Branching on symmetry in a 2-RDM bound: 10 electrons in 7 orbitals of the singlet [N]NC=O with its N1–N2 bond stretched to 1.65 Å

The singlet CH₂N₂O (SMILES [N]NC=O, with its heavy atoms numbered from the left), with its N1–N2 bond stretched from 1.21 to 1.65 Å. It lies in the xy plane. Bond lengths in Å: C–O 1.19. We keep 10 electrons in 7 localized RHF/6-31G* orbitals, and freeze the other 20. Filled in the mean field: 1 = s(N1), 2 = pz(N2), 3 = πz(C–O), 4 = p(O), 5 = p(N1). Empty: 6 = pz(N1), 7 = πz*(C–O).

H = Σ h_pq E_pq + ½ Σ (pq|rs)(E_pq E_rs − δ_qr E_ps), where E_pq = a_p†a_q + b_p†b_q, and a and b annihilate up and down electrons. Our bounds are for this finite model, defined by these rounded integrals, with h_pq = h_qp, (pq|rs) = (qp|rs) = (rs|pq) and all others zero. Repulsion integrals under 3 were replaced by their mean field. All energies are in millihartree.
h11 = −3967, h22 = −3192, h33 = −3404, h44 = −3445, h55 = −3558, h66 = −3552, h77 = −2896, h14 = −17, h15 = 17, h23 = −1, h26 = −137, h27 = 11, h36 = 12, h37 = 204, h45 = −4, h67 = 39
(11|11) = 723, (11|22) = 292, (11|33) = 144, (11|44) = 136, (11|55) = 659, (11|66) = 648, (11|77) = 173, (22|22) = 556, (22|33) = 250, (22|44) = 233, (22|55) = 309, (22|66) = 348, (22|77) = 327, (33|33) = 609, (33|44) = 596, (33|55) = 152, (33|66) = 164, (33|77) = 508, (44|44) = 733, (44|55) = 144, (44|66) = 155, (44|77) = 467, (55|55) = 685, (55|66) = 606, (55|77) = 185, (66|66) = 666, (66|77) = 200, (77|77) = 539
(12|12) = 9, (15|15) = 129, (16|16) = 124, (23|23) = 7, (25|25) = 3, (26|26) = 64, (27|27) = 43, (34|34) = 28, (36|36) = 4, (37|37) = 139, (47|47) = 12, (56|56) = 33, (67|67) = 6
(11|14) = −3, (11|23) = −8, (11|26) = 105, (11|27) = −26, (11|36) = −29, (11|37) = 20, (11|67) = 6, (22|14) = 4, (22|26) = −84, (22|27) = −78, (22|36) = −4, (22|37) = 46, (22|67) = 33, (33|15) = −5, (33|23) = −5, (33|26) = −33, (33|27) = 55, (33|36) = 31, (33|37) = −101, (33|67) = −22, (44|15) = −4, (44|23) = −14, (44|26) = −31, (44|27) = 46, (44|36) = 34, (44|37) = −144, (44|67) = −23, (55|23) = −8, (55|26) = 90, (55|27) = −29, (55|36) = −26, (55|37) = 23, (55|67) = 7, (66|23) = −9, (66|26) = 92, (66|27) = −37, (66|36) = −28, (66|37) = 23, (66|67) = 10, (77|15) = −7, (77|23) = 16, (77|26) = −47, (77|27) = 48, (77|36) = 16, (77|37) = 16, (77|67) = −11
(12|16) = 33, (13|16) = −7, (15|27) = −3, (23|27) = 8, (23|37) = 25, (25|56) = 10, (26|27) = 19, (26|36) = −8, (26|37) = −6, (26|67) = −10, (27|36) = 3, (27|67) = −14, (34|47) = −15, (36|37) = −16, (37|67) = 10

We want a narrow window on the energy E of the lowest singlet. Does symmetry help more than further positivity conditions? The variational 2-RDM (two-electron reduced density matrix) lower bound, or bootstrap, is a semidefinite program. Its unknowns are the one- and two-body moments (expectation values), and it minimizes ⟨H⟩ under conditions that the true state meets. The moments that it finds, the minimizer, need not be those of any state. They can be taken real, and averaged over spin rotations and the changes of orbitals' signs that leave H unchanged. We start with the sum rules ⟨N⟩ = 10, ⟨E_pq N⟩ = 10⟨E_pq⟩ and ⟨S²⟩ = 0, and with ⟨O†O⟩ ≥ 0 for every O that removes two electrons (the P condition), adds two (Q) or moves one (G). Our plan from the start is to branch on a symmetry. In the first step we compare that with some cheap conditions, and then we set a target for the gap. At each later step we try further conditions, going on to larger ones, up to a limit, if none gains much. We shortlist them by their results, and from that list keep the cheapest that meets the target, or else the cheapest that gains at least two thirds as much as the best.

For orbital 1, say, α1 = a1†a1, β1 = b1†b1, α1′ = 1 − α1, n1 = E11, m1 = 2 − n1, S1 is its spin, and z1 and s1 project on zero and single occupation. A configuration lists the number of electrons in each orbital. The upper bound comes from a trial state, here the lowest singlet eigenvector, at −20566.221. Its main configurations, with their weights rounded down, are 2222200 91.4%, 2222020 3.9%, 2202202 2.1%, 0222220 0.74%, 2022220 0.47%, 2122210 0.24%. Numbers are computed in floating point unless they are called proved. Proved bounds are rounded outwards. Unproved energies and gains can be off by 1 in their last digit, as we round them so that they add up. Working uses the printed numbers, an expectation value given without working uses the unrounded moments, and a 0 may be a small number rounded.

Step 1. P, Q and G give −20571.473, which leaves a gap of 5.252. We show a few of the moments, rounded, in units of 10⁻⁴. We mostly pick ones that differ a lot from the trial state's, or that a test below depends on.
moment | meaning | trial state | minimizer
m2 | holes in pz(N2) | 179 | 485
n6 | electrons in pz(N1) | 1139 | 1519
z2 | pz(N2) empty | 71 | 166
m5n6 | holes in p(N1) times electrons in pz(N1) | 1625 | 1908
n6n7 | electrons in pz(N1) times electrons in πz*(C–O) | 94 | 584
E62 | an electron from pz(N2) to pz(N1) | 655 | 978
E62² | a pair from pz(N2) to pz(N1) | −1357 | −2015
Against the trial state, the minimizer changes the terms of H that move no electrons by +11.37. Among the others, it saves most on moving an electron from pz(N2) to pz(N1) (−5.96), then a pair from pz(N2) to pz(N1) (−4.21), then a pair from pz(N2) to πz*(C–O) (−1.94).
With K = n6 + n7 electrons excited, ⟨K(K − 1)⟩/⟨K⟩ would be 1 for double excitations alone. It is 1.04 in the trial state and 1.35 in the minimizer, whose excitations come in larger bunches.

To find the numbered tests, we scan thousands of simple inequalities at the minimizer, and pick a few that it breaks, favouring short ones with a large estimated gain.

(1) X = β2′ + α6 − α2′ − α5′ takes integer values, so X(X − 1) ≥ 0.
⟨½X(X − 1)⟩ = ⟨α2′ + α5′ − α2′β2′ + α2′α5′ − β2′α5′ − α2′α6 + β2′α6 − α5′α6⟩ = 242 + 483 − 166 + 59 − 86 − 241 + 167 − 480 = −22, which is impossible. The trial state gives 5.7. Mixing in 22/27.7 ≈ 79% of the trial state would repair it, so alone it can close at most that much of the gap.

Erdahl's T1 condition is ⟨O†O + OO†⟩ ≥ 0 for any sum O of products of three annihilators. The three-body terms cancel. T2 is like T1, but for products of a creator followed by two annihilators. Braces limit O to some orbitals. Doublet or quartet limits O to that spin. We can ask that a few orbitals have a positive reduced density matrix, with only the electron numbers and spins that the other orbitals can complete. Its higher moments are new unknowns, shared with any other condition on those orbitals.
A condition's cost is its number of Lagrange multipliers: one for an equation or inequality, and r(r + 1)/2 for each spin block with r rows, which makes 3724 for P, Q and G. Its least eigenvalue is that of its matrix at the current minimizer, in the moments' units, with a row for each distinct product of operators. Its gain is the rise in the bound when we add it and solve again. A density matrix has a row for each allowed state. Higher moments are chosen to make the least eigenvalue as large as possible, even where kept conditions share them.
To search for good orbitals for a type of condition, we estimate the gains of many choices, solve with up to three of the most promising, and list the best. Other candidates may just take the orbitals of a numbered test. In all we solve with 12 conditions, and list 6.
condition | cost | least eigenvalue | gain
(1) alone | 1 | – | 0.169
T2 on {2,6} | 39 | −5.4 | 0.008
(1) for every choice of orbitals | 105 | – | 0.169
T1 on {2,3,6,7} | 220 | −106 | 1.769
density matrices of {2,3,6}, {2,5,6} and {2,6,7} | 273 | −9.3 | 2.022
quartet T2 on {2,3,5,6} | 300 | −65 | 1.380

Now consider symmetry. Every term of H changes the number of electrons in {1,4,5} by an even amount, so an eigenstate can be taken to have a definite parity there, which is that of the number of singly occupied orbitals.
{1,4,5} is even in the trial state, which requires four inequalities. The minimizer does worst on s1 + s4 − s5 ≥ 0, with ⟨s1 + s4 − s5⟩ = 0 + 3 − 194 = −191, which shows that it mixes in the other parity.

We can add the density matrix of such a set with both parities, or branch: solve once with only its even states and once with only its odd ones, and take the lower of the two bounds.
orbitals | both parities | even | odd | gain
{1,4,5} | −20571.473 | −20570.656 | −20544.695 | 0.817
As planned, we branch on {1,4,5}, which gains less than the best of the conditions above, even though we put a low cap on their cost. Adding all of T1 instead would gain 2.406 at a cost of 6958. The odd branch is already above the trial state, so only the even one needs more work, and its gap is 4.435. We set a target of 0.7. From now on, a density matrix keeps only the states that can occur in that branch.

Step 2.
moment | meaning | trial state | minimizer
n6 | electrons in pz(N1) | 1139 | 1500
z2 | pz(N2) empty | 71 | 148
m2n7 | holes in pz(N2) times electrons in πz*(C–O) | 81 | 436
n6n7 | electrons in pz(N1) times electrons in πz*(C–O) | 94 | 566
E62 | an electron from pz(N2) to pz(N1) | 655 | 828
⟨K(K − 1)⟩/⟨K⟩ is 1.35, against 1.04 in the trial state.

The negative eigenvalues of the whole T1 matrix, over spin orbitals, add up to −678 in those units, with most weight on products of the orbitals 237 (25%), 566 (24%), 266 (14%) and 277 (9%). Those of T2 add up to −5255, led by 6†37 (8%), 2†56 (5%), 2†26 (4%) and 5†27 (4%).

(2) This tests the amplitude for moving two electrons from pz(N2) and πz(C–O) to pz(N1) with the T1 operators u = b2a3a7, v = a3a7b7 and w = a6b6a7, writing (u,v) for ⟨u†v + vu†⟩.
(u,u) = ⟨β2α3α7 + β2′α3′α7′⟩ = ⟨α7 + β2′α3′ − β2′α7 − α3′α7⟩ = 326 + 44 − 113 − 264 = −7, which is already impossible
(v,v) = ⟨α3α7β7 + α3′α7′β7′⟩ = ⟨α3′ − α3′α7 − α3′β7 + α7β7⟩ = 286 − 264 − 253 + 280 = 49
(w,w) = ⟨α6β6α7 + α6′β6′α7′⟩ = ⟨1 − α6 − β6 − α7 + α6β6 + α6α7 + β6α7⟩ = 10000 − 750 − 750 − 326 + 607 + 121 + 162 = 9064
(u,v) = ⟨−b7†b2α3′ + b7†b2α7⟩ = −8 + (−26) = −34
(u,w) = ⟨−a6†b6†b2a3⟩ = −370
(v,w) = ⟨−a6†b6†b7a3⟩ = 7
For O = 20u + 8v + w, (O,O) = 400(−7) + 64(49) + 9064 + 320(−34) + 40(−370) + 16(7) = −16168, which is impossible. The trial state gives 6941.

(3) X = α3′ + β6 − α7 takes integer values, so X(X − 1) ≥ 0.
⟨½X(X − 1)⟩ = ⟨α7 + α3′β6 − α3′α7 − β6α7⟩ = 326 + 58 − 264 − 162 = −42, which is impossible. The trial state gives 12.5. So alone it can close at most 42/54.5 ≈ 77% of the gap.

(4) The spin of pz(N1) can couple to pz(N2) only while that holds one electron, and S2·S6 is −¾ in a singlet and ¼ in a triplet. So S2·S6 ≥ −¾ s2.
⟨¾ s2 + S2·S6⟩ = ¾(99) + (−96) = −21.75, which is impossible. The trial state gives 6.4. So alone it can close at most 21.75/28.15 ≈ 77% of the gap.

T2′ extends T2 by letting each of its two squares add its own single annihilators, on any of the same orbitals, to O. Three sets in braces give the orbitals for each of O's three factors.
We solve with 14 conditions, and list 12.
condition | cost | least eigenvalue | gain
(3) alone | 1 | – | 0.396
(4) alone | 1 | – | 0.114
(2) with any coefficients | 6 | −35 | 0.378
(4) for every choice of orbitals | 42 | – | 0.114
T1 on {7}{3,6}{2,6,7} | 51 | −59 | 0.612
density matrix of {2,3,7} | 91 | −5.0 | 0.924
density matrix of {3,6,7} | 91 | −5.5 | 0.709
T2′ on {2,6}†{3}{2,7} | 146 | −57 | 0.802
doublet T1 on {3,7}{2,3,6}{2,6,7} | 171 | −71 | 1.104
T2 on {2,6}†{2,7}{3,6} | 172 | −65 | 1.122
density matrices of {2,3,6}, {2,5,6} and {2,6,7} | 262 | −8.7 | 1.588
doublet T2 on {2,3,6}†{3,7}{2,3,7} | 300 | −42 | 0.746
We keep doublet T1 on {3,7}{2,3,6}{2,6,7}, and the gap falls to 3.331.

Step 3.
moment | meaning | trial state | minimizer
n6 | electrons in pz(N1) | 1139 | 1377
m5n6 | holes in p(N1) times electrons in pz(N1) | 1625 | 1904
n6n7 | electrons in pz(N1) times electrons in πz*(C–O) | 94 | 412
E62 | an electron from pz(N2) to pz(N1) | 655 | 823
E62² | a pair from pz(N2) to pz(N1) | −1357 | −1780
⟨K(K − 1)⟩/⟨K⟩ is 1.23, against 1.04 in the trial state.

The negative eigenvalues of T1 add up to −313, led by 566 (43%), 266 (20%), 277 (9%) and 166 (9%). Those of T2 add up to −3286, led by 2†56 (7%), 5†27 (6%), 6†37 (5%) and 2†26 (4%).

(5) This tests the amplitude for moving a pair from pz(N2) to pz(N1) with the T1 operators u = a5a6b6, v = a1b1a5 and w = a2b2a5.
(u,u) = ⟨α5α6β6 + α5′α6′β6′⟩ = ⟨α5′ − α5′α6 − α5′β6 + α6β6⟩ = 478 − 475 − 476 + 581 = 108
(v,v) = ⟨α1β1α5 + α1′β1′α5′⟩ = ⟨1 − α1′ − β1′ − α5′ + α1′β1′ + α1′α5′ + β1′α5′⟩ = 10000 − 74 − 74 − 478 + 73 + 0 + 0 = 9447
(w,w) = ⟨α2β2α5 + α2′β2′α5′⟩ = ⟨1 − α2′ − β2′ − α5′ + α2′β2′ + α2′α5′ + β2′α5′⟩ = 10000 − 160 − 160 − 478 + 126 + 39 + 29 = 9396
(u,v) = ⟨a6†b6†b1a1⟩ = −822
(u,w) = ⟨a6†b6†b2a2⟩ = −890
(v,w) = ⟨a2†b2†b1a1⟩ = 80
For O = 11u + v + w, (O,O) = 121(108) + 9447 + 9396 + 22(−822) + 22(−890) + 2(80) = −5593, which is impossible. The trial state gives 1385.

A triangle inequality says that the probabilities of an occupation pattern on three spin orbitals and of its opposite have a nonnegative sum.
We solve with 13 conditions, and list 8.
condition | cost | least eigenvalue | gain
(5) with any coefficients | 6 | −46 | 0.539
T1 on {5}{1,2,6}{1,2,6} | 51 | −50 | 0.705
T1 on {1,2,5,6} | 220 | −50 | 0.705
density matrices of {2,3,6}, {2,5,6} and {4,5,6} | 251 | −3.0 | 0.489
density matrix of {2,3,6,7} | 287 | −11 | 2.261
doublet T2 on {2,3,6,7}†{5}{2,3,6} | 300 | −42 | 0.239
T2 on {2,4,6}†{6,7}{3,5,7} | 681 | −22 | 0.412
all triangle inequalities | 728 | −20 | 0.271
We keep the density matrix of {2,3,6,7}, and the gap falls to 1.070.

Step 4.
moment | meaning | trial state | minimizer
m4 | holes in p(O) | 2 | 43
m4n7 | holes in p(O) times electrons in πz*(C–O) | 3 | 75
m5n6 | holes in p(N1) times electrons in pz(N1) | 1625 | 1782
S6·S7 | spin correlation of pz(N1) and πz*(C–O) | −21 | −48
E72² | a pair from pz(N2) to πz*(C–O) | −592 | −845
Against the trial state, the minimizer changes the terms of H that move no electrons by +1.03. Among the others, it saves most on moving a pair from pz(N2) to πz*(C–O) (−1.09), then an electron from pz(N1) to πz*(C–O) (−0.38).

The negative eigenvalues of T1 add up to −61, led by 477 (41%), 566 (40%), 377 (12%) and 266 (2%). Those of T2 add up to −479, led by 4†56 (15%), 5†47 (7%), 5†27 (4%) and 1†56 (3%).

(6) This tests the amplitude for moving a pair from πz(C–O) to πz*(C–O) with the T1 operators u = a4a7b7, v = a3b3a4 and w = a2b2a4.
(u,u) = ⟨α4α7β7 + α4′α7′β7′⟩ = ⟨α4′ − α4′α7 − α4′β7 + α7β7⟩ = 21 − 19 − 19 + 250 = 233
(v,v) = ⟨α3β3α4 + α3′β3′α4′⟩ = ⟨1 − α3′ − β3′ − α4′ + α3′β3′ + α3′α4′ + β3′α4′⟩ = 10000 − 265 − 265 − 21 + 245 + 0 + 0 = 9694
(w,w) = ⟨α2β2α4 + α2′β2′α4′⟩ = ⟨1 − α2′ − β2′ − α4′ + α2′β2′ + α2′α4′ + β2′α4′⟩ = 10000 − 107 − 107 − 21 + 86 + 0 + 0 = 9851
(u,v) = ⟨a7†b7†b3a3⟩ = −1484
(u,w) = ⟨a7†b7†b2a2⟩ = −422
(v,w) = ⟨a3†b3†b2a2⟩ = 54
For O = 20u + 3v + w, (O,O) = 400(233) + 9(9694) + 9851 + 120(−1484) + 40(−422) + 6(54) = −4339, which is impossible. The trial state gives 2919. So alone it can close at most 4339/7258 ≈ 60% of the gap.

(7) X = α4′ + β6 − β5′ takes integer values, so X(X − 1) ≥ 0.
⟨½X(X − 1)⟩ = ⟨β5′ − α4′β5′ + α4′β6 − β5′β6⟩ = 449 − 16 + 2 − 445 = −10, which is impossible. The trial state gives 1.4.

We solve with 11 conditions, and list 8.
condition | cost | least eigenvalue | gain
(6) alone | 1 | – | 0.129
doublet T2 on {4}†{5}{6,7} | 10 | −9.3 | 0.096
T2 on {4}†{5}{6,7} | 13 | −13 | 0.554
density matrix of {4,5,6} | 80 | −1.1 | 0.338
T1 on {2,3,4,7} | 220 | −11 | 0.197
density matrices of {1,5,7}, {4,5,6} and {4,5,7} | 240 | −1.1 | 0.346
doublet T1 on {4}{2,3,5,7}{2,3,4,6,7} | 378 | −13 | 0.343
all triangle inequalities | 728 | −11 | 0.333
The last addition has raised the gain of all triangle inequalities from 0.271 to 0.333. We keep T2 on {4}†{5}{6,7}, and the gap falls to 0.516.

That meets the target. Without branching, the same additions and the density matrix of {1,4,5} with both parities would leave 1.152. For comparison, the even branch would leave 2.014 with all of T1 at a cost of 6958, or 0.057 with all of T2′ at a cost of 74781.

For the conditions that we kept, the Lagrange multipliers write H as a constant plus terms with nonnegative expectation values (a sum-of-squares certificate, too long to print). Rounding them and the trial state, checking in exact arithmetic and rounding the result outwards proves that the odd branch is at least −20544.695, and that −20566.738 ≤ E ≤ −20566.220.
Evaluating the certificate in the trial state shows where the remaining gap is, rounded so as to add up: 0.081 in P, 0.082 in Q, 0.248 in G, 0.008 in the density matrix of {1,4,5}, 0.077 in the density matrix of {2,3,6,7} and 0.020 in T2 on {4}†{5}{6,7}. The other condition has under 0.001.